A donor at the edge of a square quantum well in a magnetic field

An electron between hard walls at z = 0 and 0.75 has H = ½(p + A)² − 1/r, with r measured from z = 0 on the axis, and A = 0.25(−y, x), in effective atomic units. In the continuum, enclose E, the lowest level with L_z = 0, measured from (8/9)π² + 0.25.

Bounds are rounded outwards (lower ones down, upper ones up), with the costs Δ rounded down, and θ and the lowest K up. Percentages come from the printed bounds, and the one after “at most” is rounded up.

With ρ the distance in the plane, 1/r ≤ 1/ρ, and dropping the diamagnetic term gives the two-dimensional level n = 1/2, E ≥ −2 − 0.25, the last term being B(L_z − 1)/2.

Subband n is sin(nπz/0.75). The next six subbands, 2, 3, 4, 5, 6 and 7, cost 3, 8, 15, 24, 35 and 48 times (8/9)π² more than the lowest, or at least Δ = 26.3, 70.1, 131, 210, 307 and 421. Hydrogen's ground state and the diamagnetic inequality give ⟨1/r⟩ ≤ √(2⟨K⟩) for the whole kinetic energy K. The ratio of that bound to K's excess over the threshold falls as K grows. So in the higher subbands it is greatest at their lowest K, about 35.4, where it's √70.8/26.3 ≤ θ = 0.32. So 0.68Δ is left after the attraction. Let V(ρ) be the elements of 1/r from the lowest subband, with V₁ the diagonal one. Keeping that subband alone, the planar well of depth V₁ bounds E from above. Completing a square with each higher subband's remaining cost gives the deeper well W = V₁ + ΣV²/(0.68Δ), which bounds it from below. The table shows three of the V. Its W sums five, unrounded, and charges the rest of the variance to the sixth Δ.
ρ | 1/ρ | V₁ | V to 2 | V to 3 | V to 4 | variance of 1/r | W | 0.52/ρ + 0.556 + 0.03125ρ²
0.03 | 33.3 | 3.20 | 1.5 | 0.80 | 0.58 | 3.6 | 3.34 | 17.9
0.05 | 20.0 | 3.13 | 1.4 | 0.70 | 0.47 | 2.8 | 3.25 | 11.0
0.08 | 12.5 | 3.02 | 1.2 | 0.55 | 0.34 | 2.0 | 3.11 | 7.06
0.1 | 10.0 | 2.93 | 1.1 | 0.46 | 0.27 | 1.6 | 3.01 | 5.76
0.2 | 5.00 | 2.51 | 0.71 | 0.18 | 0.078 | 0.54 | 2.54 | 3.16
0.3 | 3.33 | 2.14 | 0.45 | 0.059 | 0.025 | 0.20 | 2.15 | 2.29
0.6 | 1.67 | 1.41 | 0.13 | −0.0071 | 0.0049 | 0.018 | 1.41 | 1.43
0.9 | 1.11 | 1.02 | 0.052 | −0.0065 | 0.0026 | 0.0028 | 1.02 | 1.16
1 | 1.00 | 0.932 | 0.040 | −0.0055 | 0.0021 | 0.0016 | 0.932 | 1.11
2 | 0.500 | 0.490 | 0.0059 | −0.0011 | 4.2e-4 | 3.7e-5 | 0.490 | 0.941
The last column is proved to exceed W, so E ≥ −0.25 − 0.556 − 0.52²/(2·0.5²) ≥ −1.347. The mean squared separation along z is 0.5625·(1/3 − 0.5/π²) ≈ 0.159, so far out V₁ ≈ 1/ρ − 0.0795/ρ³.

Fine staircases put V₁'s level between −0.98875 and −0.98628, so E ≤ −0.98628. All the V² add up to the variance of 1/r in the lowest subband, so W's sum can stop after a few terms, with the remainder charged to the next Δ:
terms | next Δ | lower | gap/binding | seconds
0 | 26.3 | −0.99414 | 0.80% | 0.6
1 | 70.1 | −0.99364 | 0.75% | 0.6
2 | 131 | −0.99358 | 0.74% | 0.5
3 | 210 | −0.99357 | 0.74% | 0.5
5 | 421 | −0.99357 | 0.74% | 0.6
So one subband misses at most 0.74% of the binding energy, which is taken at the upper bound. The staircases' own error is 34% of the last gap.

The one-subband state has ⟨ρ⟩ ≈ 0.950 and ⟨V₁⟩ ≈ 1.22, and ⟨V²⟩/Δ is 0.081/26.3 ≈ 0.0031 for 2, 0.0085/70.1 ≈ 1.2e-4 for 3, 0.0030/131 ≈ 2.3e-5 for 4, 0.0011/210 ≈ 5.2e-6 for 5 and 5.4e-4/307 ≈ 1.8e-6 for 6 (uncertified).

Moving the donor (at the centre only odd n couple):
its z | θ | lower | upper | gap/binding
0.375 | 0.18 | −1.5313 | −1.5111 | 1.3%
9/32 | 0.32 | −1.4787 | −1.4421 | 2.5%
0.1875 | 0.32 | −1.3201 | −1.2826 | 2.9%
0.09375 | 0.32 | −1.1343 | −1.1164 | 1.6%
0 | 0.32 | −0.99357 | −0.98628 | 0.74%
−0.1875 | 0.32 | −0.81837 | −0.81544 | 0.36%